Branching on symmetry in a 2-RDM bound: 7 electrons in 6 orbitals of the radical C[As]C with its C1–As–C3–H7 dihedral at 0°

The radical C₂H₆As (SMILES C[As]C, with its heavy atoms numbered from the left), turned about its As–C3 bond so that the dihedral C1–As–C3–H7 is 0° (from 60°). Bond lengths in Å: C1–As 1.97; As–C3 1.98. We keep 7 electrons in 6 delocalized ROHF/def2-SVP orbitals of the doublet, named by their main parts, and freeze the other 44. Filled in the mean field: 1 = σ(C1–As) + σ(As–C3) + sp(As), 2 = σ(C1–As) − σ(As–C3), 3 = σ(C1–As) + σ(As–C3) − sp(As). Half filled: 4 = p(As). Empty: 5 = σ*(C1–As) + σ*(As–C3), 6 = σ*(C1–As) − σ*(As–C3).

H = Σ h_pq E_pq + ½ Σ (pq|rs)(E_pq E_rs − δ_qr E_ps), where E_pq = a_p†a_q + b_p†b_q, and a and b annihilate up and down electrons. Our bounds are for this finite model, defined by these rounded integrals, with h_pq = h_qp, (pq|rs) = (qp|rs) = (rs|pq) and all others zero. All energies are in millihartree.
h11 = −2904, h22 = −2544, h33 = −2400, h44 = −2242, h55 = −1992, h66 = −2001, h12 = −1, h13 = −12, h16 = 245, h25 = 123, h36 = 15
(11|11) = 432, (11|22) = 402, (11|33) = 364, (11|44) = 363, (11|55) = 366, (11|66) = 393, (22|22) = 420, (22|33) = 329, (22|44) = 312, (22|55) = 364, (22|66) = 387, (33|33) = 389, (33|44) = 342, (33|55) = 341, (33|66) = 331, (44|44) = 382, (44|55) = 317, (44|66) = 318, (55|55) = 360, (55|66) = 346, (66|66) = 397
(12|12) = 117, (13|13) = 73, (14|14) = 57, (15|15) = 42, (16|16) = 59, (23|23) = 45, (24|24) = 11, (25|25) = 69, (26|26) = 62, (34|34) = 35, (35|35) = 56, (36|36) = 42, (45|45) = 15, (46|46) = 22, (56|56) = 68
(11|13) = 20, (11|16) = −55, (11|25) = −16, (11|36) = 3, (22|13) = 50, (22|16) = −12, (22|25) = 24, (22|36) = 37, (33|13) = −39, (33|16) = −18, (33|25) = −29, (33|36) = −27, (44|12) = 1, (44|13) = −33, (44|16) = −54, (44|25) = −45, (44|36) = −18, (55|13) = −2, (55|16) = −10, (55|25) = −10, (55|36) = 13, (66|13) = 44, (66|16) = −27, (66|25) = 27, (66|36) = 24
(12|15) = −5, (12|23) = 53, (12|26) = 53, (12|35) = 65, (12|56) = 74, (13|16) = 4, (13|25) = 52, (13|36) = 37, (14|34) = −32, (14|46) = −28, (15|23) = 26, (15|26) = 30, (15|35) = −8, (15|56) = 19, (16|25) = 38, (16|36) = 23, (23|26) = 42, (23|35) = 22, (23|56) = 48, (24|45) = −11, (25|36) = 40, (26|35) = 40, (26|56) = 54, (34|46) = 5, (35|56) = 41

We want a narrow window on the energy E of the lowest doublet. Does symmetry help more than further positivity conditions? The variational 2-RDM (two-electron reduced density matrix) lower bound, or bootstrap, is a semidefinite program. Its unknowns are the one- and two-body moments (expectation values), and it minimizes ⟨H⟩ under conditions that the true state meets. The moments that it finds, the minimizer, need not be those of any state. They can be taken real, and averaged over spin rotations and the changes of orbitals' signs that leave H unchanged. For an open shell, averaging over rotations makes the program smaller but the bound weaker. We start with the sum rules ⟨N⟩ = 7, ⟨E_pq N⟩ = 7⟨E_pq⟩ and ⟨S²⟩ = ¾, and with ⟨O†O⟩ ≥ 0 for every O that removes two electrons (the P condition), adds two (Q) or moves one (G). Our plan from the start is to branch on a symmetry. In the first step we compare that with some cheap conditions, and then we set a target for the gap. At each later step we try further conditions, going on to larger ones, up to a limit, if none gains much. We shortlist them by their results, and from that list keep the cheapest that meets the target, or else the cheapest that gains at least three quarters as much as the best.

For orbital 1, say, α1 = a1†a1, β1 = b1†b1, α1′ = 1 − α1, n1 = E11, m1 = 2 − n1, q1 = n1 − 1, S1 is its spin, and z1, s1 and d1 project on zero, single and double occupation. A configuration lists the number of electrons in each orbital. The upper bound comes from a trial state, here the lowest doublet eigenvector, at −10884.993. Its main configurations, with their weights rounded down, are 222100 97.2%, 211111 0.67%, 202120 0.42%, 220120 0.31%, 112111 0.29%, 202102 0.26%. Numbers are computed in floating point unless they are called proved. Proved bounds are rounded outwards. Unproved energies and gains can be off by 1 in their last digit, as we round them so that they add up. Working uses the printed numbers, an expectation value given without working uses the unrounded moments, and a 0 may be a small number rounded.

Step 1. P, Q and G give −10890.199, which leaves a gap of 5.206. We show a few of the moments, rounded, in units of 10⁻⁴. We mostly pick ones that differ a lot from the trial state's, or that a test below depends on.
moment | meaning | trial state | minimizer
q4 | excess electrons in p(As) | 0 | 72
s4 | p(As) singly occupied | 10000 | 9922
m3q4 | holes in orbital 3 times excess electrons in p(As) | 0 | 146
S2·S4 | spin correlation of orbital 2 and p(As) | −9 | 35
S4·S5 | spin correlation of p(As) and orbital 5 | −5 | 33
E61 | an electron from orbital 1 to orbital 6 | −78 | −57
E61² | a pair from orbital 1 to orbital 6 | −668 | −922
Against the trial state, the minimizer changes the terms of H that move no electrons by +4.85. Among the others, it saves most on moving an electron from orbital 1 to orbital 6 (−2.79), then a pair from orbital 1 to orbital 6 (−1.50), then a pair from orbital 1 to orbital 5 (−1.11).

To find the numbered tests, we scan thousands of simple inequalities at the minimizer, and pick a few that it breaks, favouring short ones with a large estimated gain.

(1) While p(As) holds one electron, the other orbitals have spin 0 or 1, to make ½ in all. Then S4·S = ½(S² + S4² − (S − S4)²) is ¾ or −¼. So S4·S ≤ ¾ s4.
⟨S4·S⟩ = ⟨¾ s4 + S1·S4 + S2·S4 + S3·S4 + S4·S5 + S4·S6⟩ = ¾(9922) + (−36) + 35 + 14 + 33 + (−18) = 7469.5
⟨¾ s4 − S4·S⟩ = ¾(9922) − 7469.5 = −28, which is impossible. The trial state gives 34. Mixing in 28/62 ≈ 45% of the trial state would repair it, so alone it can close at most that much of the gap.

Erdahl's T1 condition is ⟨O†O + OO†⟩ ≥ 0 for any sum O of products of three annihilators. The three-body terms cancel. T2 is like T1, but for products of a creator followed by two annihilators. Braces limit O to some orbitals. Three sets in braces give the orbitals for each of O's three factors. Doublet or quartet limits O to that spin.
A condition's cost is its number of Lagrange multipliers: one for an equation or inequality, and r(r + 1)/2 for each spin block with r rows, which makes 2034 for P, Q and G. Its least eigenvalue is that of its matrix at the current minimizer, in the moments' units, with a row for each distinct product of operators. Its gain is the rise in the bound when we add it and solve again.
To search for good orbitals for a type of condition, we estimate the gains of many choices, solve with up to three of the most promising, and list the best. Other candidates may just take the orbitals of a numbered test. In all we solve with 12 conditions, and list 6.
condition | cost | least eigenvalue | gain
(1) alone | 1 | – | 0.162
(1) for every choice of orbitals | 6 | – | 0.162
doublet T2 on {2,5}†{4}{2,5} | 36 | −54 | 0.186
T2 on {1,4} | 39 | −9.8 | 0.023
T2 on {1,3,6}†{4}{1,3} | 99 | −31 | 0.537
T1 on {1,2}{3,5,6}{2,3,5,6} | 423 | −26 | 1.631

Now consider symmetry. Every term of H changes the number of electrons in {4} by an even amount, so an eigenstate can be taken to have a definite parity there, which is that of the number of singly occupied orbitals.
{4} is odd in the trial state, which requires −1 + s4 = 0. The minimizer has ⟨−1 + s4⟩ = −10000 + 9922 = −78, which shows that it mixes in the other parity.

We can ask that a few orbitals have a positive reduced density matrix, with only the electron numbers and spins that the other orbitals can complete. Its higher moments are new unknowns, shared with any other condition on those orbitals.
We can add the density matrix of such a set with both parities, or branch: solve once with only its even states and once with only its odd ones, and take the lower of the two bounds.
orbitals | both parities | even | odd | gain
{4} | −10890.199 | −10741.144 | −10889.121 | 1.078
As planned, we branch on {4}, which gains less than the best of the conditions above, even though we put a low cap on their cost. Adding all of T1 instead would gain 3.227 at a cost of 2695. The even branch is already above the trial state, so only the odd one needs more work, and its gap is 4.128. We set a target of 0.5. From now on, a density matrix keeps only the states that can occur in that branch.

Step 2.
moment | meaning | trial state | minimizer
d6 | orbital 6 doubly occupied | 63 | 93
S2·S4 | spin correlation of orbital 2 and p(As) | −9 | −77
S2·S6 | spin correlation of orbital 2 and orbital 6 | 0 | 11
S4·S5 | spin correlation of p(As) and orbital 5 | −5 | 47
E61 | an electron from orbital 1 to orbital 6 | −78 | −62

The negative eigenvalues of the whole T1 matrix, over spin orbitals, add up to −715 in those units, with most weight on products of the orbitals 345 (13%), 346 (11%), 245 (10%) and 246 (10%). Those of T2 add up to −3781, led by 1†14 (4%), 6†46 (4%), 3†16 (3%) and 2†24 (3%).

(2) W = 3 S5·S6 − S2·S6 vanishes unless orbital 6 has an unpaired electron. If only orbital 5 has one too, W ≥ −9/4, and if only 2 has, W ≥ −¼. If both have, W is ½ in the quartet and −½ ± ½√13 in the doublets. So, rounding down, W ≥ −(19/8) s6.
⟨(19/8) s6 + 3 S5·S6 − S2·S6⟩ = (19/8)(61) + 3(−66) − 11 ≈ −64, which is impossible. The trial state gives 60. So alone it can close at most 64/124 ≈ 52% of the gap.

(3) The spin of orbital 6 can't pair fully with orbitals 3 and 5 at once. They have spin j ≤ 1, and its product with a spin ½ is at least −(j + 1)/2. So S6·(S3 + S5) ≥ −s6.
⟨s6 + S3·S6 + S5·S6⟩ = 61 + (−12) + (−66) = −17, which is impossible. The trial state gives 46. So alone it can close at most 17/63 ≈ 27% of the gap.

(4) This tests the amplitude for moving an electron from orbital 1 to orbital 6 with the T2 operators u = b6†b4a6, v = b5†b4a5 and w = b6†b1a4, writing (u,v) for ⟨u†v + vu†⟩.
(u,u) = ⟨β4α6β6′ + β4′α6′β6⟩ = ⟨½ n6 − d6 − ⅔ S4·S6⟩ = ½(248) − 93 − ⅔(6) = 27
(v,v) = ⟨β4α5β5′ + β4′α5′β5⟩ = ⟨½ n5 − d5 − ⅔ S4·S5⟩ = ½(337) − 103 − ⅔(47) ≈ 34
(w,w) = ⟨β1α4β6′ + β1′α4′β6⟩ = ⟨½ − ¼ m1 + ½ q4 − ¼ n6 − ¼ m1q4 + ¼ m1n6 − ¼ q4n6 − ⅓ S1·S4 − ⅓ S1·S6 + ⅓ S4·S6⟩ = 5000 − ¼(120) + ½(0) − ¼(248) − ¼(0) + ¼(216) − ¼(0) − ⅓(−29) − ⅓(−3) + ⅓(6) ≈ 4975
(u,v) = ⟨−a5†b6†b5a6⟩ = ⟨⅔ S5·S6⟩ = ⅔(−66) = −44
(u,w) = ⟨a6†b4†b1a4⟩ = ⟨⅙ E61 + ⅙ E61q4 + ⅓ E41E64⟩ = ⅙(−62) + ⅙(0) + ⅓(1078) = 349
(v,w) = 0
For O = 16u + 11v − w, (O,O) = 256(27) + 121(34) + 4975 + 352(−44) − 32(349) − 22(0) = −10655, which is impossible. The trial state gives 5252. So alone it can close at most 10655/15907 ≈ 67% of the gap.

We solve with 17 conditions, and list 11.
condition | cost | least eigenvalue | gain
(4) alone | 1 | – | 0.154
(3) alone | 1 | – | 0.029
(2) alone | 1 | – | 0.069
doublet T2 on {1,6}†{4}{1,3,6} | 78 | −60 | 0.240
T2 on {4}†{2,5}{1,3,6} | 99 | −69 | 0.928
T2 on {5,6}†{4}{1,5,6} | 99 | −54 | 0.202
(2) for every choice of orbitals | 120 | – | 0.070
T1 on {1,2,3,6} | 220 | −9.0 | 0.110
doublet T1 on {2,3}{5,6}{1,2,3,4} | 300 | −21 | 0.318
T1 on {1,4}{2,5}{1,3,6} | 308 | −69 | 0.992
T1 on {1,2}{3,5,6}{2,3,5,6} | 423 | −23 | 0.750
We keep T2 on {4}†{2,5}{1,3,6}, and the gap falls to 3.200.

Step 3.
moment | meaning | trial state | minimizer
m1n6 | holes in orbital 1 times electrons in orbital 6 | 115 | 192
m2m3 | holes in orbital 2 times holes in orbital 3 | 71 | 124
n5n6 | electrons in orbital 5 times electrons in orbital 6 | 103 | 218
S4·S6 | spin correlation of p(As) and orbital 6 | −7 | −29
E61 | an electron from orbital 1 to orbital 6 | −78 | −67

The negative eigenvalues of T1 add up to −239, led by 156 (13%), 255 (11%), 126 (9%) and 136 (9%). Those of T2 add up to −1743, led by 5†16 (5%), 3†16 (4%), 1†14 (4%) and 5†26 (4%).

(5) An odd number of electrons in orbitals 1, 2, 3 and 6 leaves a net spin. With Y = m1 + m2 + m3 − n6 − 1 and T = S1 + S2 + S3 − S6, Y + 2Tz is odd, so its square is at least 1, and averaging over rotations gives 3Y² + 4T² ≥ 3.
⟨Y²⟩ = ⟨1 − m1 − m2 − m3 + 3 n6 + 2 z1 + 2 z2 + 2 z3 + 2 d6 + 2 m1m2 + 2 m1m3 − 2 m1n6 + 2 m2m3 − 2 m2n6 − 2 m3n6⟩ = 10000 − 117 − 258 − 195 + 3(247) + 2(34) + 2(85) + 2(46) + 2(80) + 2(48) + 2(61) − 2(192) + 2(124) − 2(225) − 2(208) = 9877
⟨T²⟩ = ⟨¾ s1 + ¾ s2 + ¾ s3 + ¾ s6 + 2 S1·S2 + 2 S1·S3 − 2 S1·S6 + 2 S2·S3 − 2 S2·S6 − 2 S3·S6⟩ = ¾(50) + ¾(89) + ¾(104) + ¾(88) + 2(−26) + 2(−2) − 2(2) + 2(−48) − 2(11) − 2(1) ≈ 68
⟨3Y² + 4T² − 3⟩ = 3(9877) + 4(68) − 30000 = −97, which is impossible. The trial state gives 87. So alone it can close at most 97/184 ≈ 53% of the gap.

(6) This tests the amplitude for moving a pair from orbital 2 to orbital 3 with the T2 operators u = b2†a3b5, v = b3†a2b5 and w = b1†a3b6.
(u,u) = ⟨β2′α3β5 + β2α3′β5′⟩ = ⟨½ m3 − ¼ m2m3 + ¼ m2n5 − ¼ m3n5 + ⅓ S2·S3 − ⅓ S2·S5 − ⅓ S3·S5⟩ = ½(195) − ¼(124) + ¼(374) − ¼(262) + ⅓(−48) − ⅓(−6) − ⅓(11) ≈ 77
(v,v) = ⟨α2β3′β5 + α2′β3β5′⟩ = ⟨½ m2 − ¼ m2m3 − ¼ m2n5 + ¼ m3n5 + ⅓ S2·S3 − ⅓ S2·S5 − ⅓ S3·S5⟩ = ½(258) − ¼(124) − ¼(374) + ¼(262) + ⅓(−48) − ⅓(−6) − ⅓(11) ≈ 52
(w,w) = ⟨β1′α3β6 + β1α3′β6′⟩ = ⟨½ m3 − ¼ m1m3 + ¼ m1n6 − ¼ m3n6 + ⅓ S1·S3 − ⅓ S1·S6 − ⅓ S3·S6⟩ = ½(195) − ¼(61) + ¼(192) − ¼(208) + ⅓(−2) − ⅓(2) − ⅓(1) ≈ 77
(u,v) = ⟨−a3†b3†b2a2⟩ = ⟨−½ E32²⟩ = −½(114) = −57
(u,w) = ⟨−b2†b6†b5b1⟩ = ⟨−⅙ E21E65 + ⅙ E61E25⟩ = −⅙(−191) + ⅙(116) ≈ 51
(v,w) = 0
For O = 2u + 2v − w, (O,O) = 4(77) + 4(52) + 77 + 8(−57) − 4(51) − 4(0) = −67, which is impossible. The trial state gives 29.1. So alone it can close at most 67/96.1 ≈ 70% of the gap.

A density matrix has a row for each allowed state. Higher moments are chosen to make the least eigenvalue as large as possible, even where kept conditions share them.
We solve with 24 conditions, and list 11.
condition | cost | least eigenvalue | gain
(5) alone | 1 | – | 0.026
(6) alone | 1 | – | 0.076
(6) with any coefficients | 6 | −8.3 | 0.082
density matrix of {1,3,4,6} | 190 | −1.5 | 1.265
T1 on {1,2,3,6} | 220 | −12 | 0.180
doublet T2 on {1,3,5,6}†{6}{1,2,3} | 300 | −17 | 0.199
T2 on {1,3,5,6}†{6}{1,2,3} | 378 | −17 | 0.199
doublet T1 on {1,2}{1,3,5,6}{1,3,5,6} | 406 | −17 | 0.673
quartet T2 on {1,2,3,6}†{1,3,5,6}{2,3,5,6} | 820 | −9.5 | 0.451
T1 on {1,2,3,5,6} | 875 | −19 | 1.265
doublet T2 on {1,3,6}†{1,3,6}{1,3,4,6} | 1035 | −27 | 0.528
The last addition has raised the gain of T1 on {1,2,3,6} from 0.110 to 0.180. We keep the density matrix of {1,3,4,6}, and the gap falls to 1.935.

Step 4.
moment | meaning | trial state | minimizer
d6 | orbital 6 doubly occupied | 63 | 85
n5n6 | electrons in orbital 5 times electrons in orbital 6 | 103 | 178
S5·S6 | spin correlation of orbital 5 and orbital 6 | −72 | −46
E61 | an electron from orbital 1 to orbital 6 | −78 | −76
E52² | a pair from orbital 2 to orbital 5 | −1298 | −1494
Against the trial state, the minimizer changes the terms of H that move no electrons by +2.10. Among the others, it saves most on moving a pair from orbital 2 to orbital 5 (−1.35), then an electron from orbital 1 to orbital 6 (−0.94), then a pair from orbital 3 to orbital 6 (−0.63).

The negative eigenvalues of T1 add up to −208, led by 255 (13%), 126 (11%), 256 (11%) and 236 (10%). Those of T2 add up to −1182, led by 5†26 (7%), 2†35 (5%), 5†16 (5%) and 2†25 (4%).

(7) This tests the amplitude for moving two electrons from orbitals 1 and 5 to orbitals 2 and 6 with the T2 operators u = b5†b2a6, v = b6†b1a6, w = b6†b2a5 and x = b6†b3a6.
(u,u) = ⟨β2β5′α6 + β2′β5α6′⟩ = ⟨½ n6 + ¼ m2n5 − ¼ m2n6 − ¼ n5n6 − ⅓ S2·S5 − ⅓ S2·S6 + ⅓ S5·S6⟩ = 88
(v,v) = ⟨β1α6β6′ + β1′α6′β6⟩ = ⟨½ n6 − d6 − ⅔ S1·S6⟩ = 32
(w,w) = ⟨β2α5β6′ + β2′α5′β6⟩ = ⟨½ n5 − ¼ m2n5 + ¼ m2n6 − ¼ n5n6 − ⅓ S2·S5 − ⅓ S2·S6 + ⅓ S5·S6⟩ = 63
(x,x) = ⟨β3α6β6′ + β3′α6′β6⟩ = ⟨½ n6 − d6 − ⅔ S3·S6⟩ = 35
(u,v) = ⟨−b2†b6†b5b1⟩ = ⟨−⅙ E21E65 + ⅙ E61E25⟩ = 50
(u,w) = ⟨−a6†b6†b5a5⟩ = ⟨−½ E65²⟩ = −64
(u,x) = ⟨−b2†b6†b5b3⟩ = ⟨−⅙ E23E65 + ⅙ E63E25⟩ = 48
(v,w) = ⟨a6†b1†b2a5⟩ = ⟨⅓ E12E65 + ⅙ E62E15⟩ = −16
(v,x) = ⟨b3†b1α6 − b3†b1β6⟩ = ⟨⅙ E31n6 + ⅓ E61E36⟩ = 3
(w,x) = ⟨a6†b3†b2a5⟩ = ⟨⅓ E32E65 + ⅙ E62E35⟩ = −32
For O = 2u − 2v + w − x, (O,O) = 4(88) + 4(32) + 63 + 35 − 8(50) + 4(−64) − 4(48) − 4(−16) + 4(3) − 2(−32) = −130, which is impossible. The trial state gives 126. So alone it can close at most 130/256 ≈ 51% of the gap.

A triangle inequality says that the probabilities of an occupation pattern on three spin orbitals and of its opposite have a nonnegative sum.
We solve with 14 conditions, and list 7.
condition | cost | least eigenvalue | gain
(7) alone | 1 | – | 0.092
(7) with any coefficients | 10 | −13 | 0.115
T2 on {5,6}†{1,3}{5,6} | 172 | −17 | 0.121
all triangle inequalities | 440 | 0 | 0.000
doublet T1 on {1,2,6}{1,3,5,6}{2,3,5,6} | 741 | −18 | 0.832
T1 on {1,2,3,5,6} | 875 | −18 | 0.870
doublet T2 on {1,2,3,6}†{5,6}{2,3,5} | 990 | −16 | 0.256
We keep doublet T1 on {1,2,6}{1,3,5,6}{2,3,5,6}, and the gap falls to 1.103.

Step 5.
moment | meaning | trial state | minimizer
d5 | orbital 5 doubly occupied | 80 | 98
d6 | orbital 6 doubly occupied | 63 | 80
n5n6 | electrons in orbital 5 times electrons in orbital 6 | 103 | 170
S2·S3 | spin correlation of orbital 2 and orbital 3 | −51 | −39
E61 | an electron from orbital 1 to orbital 6 | −78 | −72

The negative eigenvalues of T1 add up to −9, led by 126 (20%), 256 (16%), 355 (13%) and 356 (8%). Those of T2 add up to −437, led by 6†46 (7%), 2†35 (5%), 5†45 (5%) and 5†26 (4%).

(8) This tests the spins and occupations of orbitals 4, 5 and 6 with the T2 operators u = b6†a4a6 and v = b5†a4a5.
(u,u) = ⟨α4α6β6′ + α4′α6′β6⟩ = ⟨½ n6 − d6 + ⅔ S4·S6⟩ = ½(242) − 80 + ⅔(−11) ≈ 34
(v,v) = ⟨α4α5β5′ + α4′α5′β5⟩ = ⟨½ n5 − d5 + ⅔ S4·S5⟩ = ½(292) − 98 + ⅔(−3) = 46
(u,v) = ⟨−a5†b6†b5a6⟩ = ⟨⅔ S5·S6⟩ = ⅔(−63) = −42
For O = 8u + 7v, (O,O) = 64(34) + 49(46) + 112(−42) = −274, which is impossible. The trial state gives 572. So alone it can close at most 274/846 ≈ 32% of the gap.

T2′ extends T2 by letting each of its two squares add its own single annihilators, on any of the same orbitals, to O.
We solve with 16 conditions, and list 9.
condition | cost | least eigenvalue | gain
(8) alone | 1 | – | 0.022
doublet T1 on {1,2,3}{1,2,3}{2,5,6} | 300 | −0.96 | 0.011
doublet T2 on {5,6}†{5,6}{1,3,5,6} | 300 | −3.6 | 0.040
T2 on {4,5,6} | 423 | −2.5 | 0.022
all triangle inequalities | 440 | −0.69 | 0.001
density matrices of {1,2,5,6} and {1,4,5,6} | 816 | −0.66 | 0.679
quartet T2 on {1,2,5,6}†{1,4,5,6}{2,4,5,6} | 820 | −7.7 | 0.203
T1 on {1,2,3,5,6} | 875 | −1.6 | 0.038
T2′ on {1,2,5,6}†{1,2,5}{1,2,5,6} | 2646 | −8.3 | 0.131
The last addition has cut the gain of T1 on {1,2,3,5,6} from 0.870 to 0.038. We keep the density matrices of {1,2,5,6} and {1,4,5,6}, and the gap falls to 0.424.

That meets the target. Without branching, the same additions and the density matrix of {4} with both parities would leave 0.529. For comparison, the odd branch would leave 1.933 with all of T1 at a cost of 2695, or 0.034 with all of T2′ at a cost of 30201.

For the member of the multiplet with Sz = S, which S₊ annihilates, instead of the average over rotations, P, Q and G alone would cost 5772 and leave an energy gap of 1.870.

For the conditions that we kept, the Lagrange multipliers write H as a constant plus terms with nonnegative expectation values (a sum-of-squares certificate, too long to print). Rounding them and the trial state, checking in exact arithmetic and rounding the result outwards proves that the even branch is at least −10741.145, and that −10885.417 ≤ E ≤ −10884.992.
Evaluating the certificate in the trial state shows where the remaining gap is, rounded so as to add up: 0.075 in Q, 0.087 in G, 0.113 in T2 on {4}†{2,5}{1,3,6}, 0.019 in the density matrix of {1,3,4,6}, 0.096 in doublet T1 on {1,2,6}{1,3,5,6}{2,3,5,6} and 0.034 in the density matrices of {1,2,5,6} and {1,4,5,6}. The other conditions have under 0.001 each.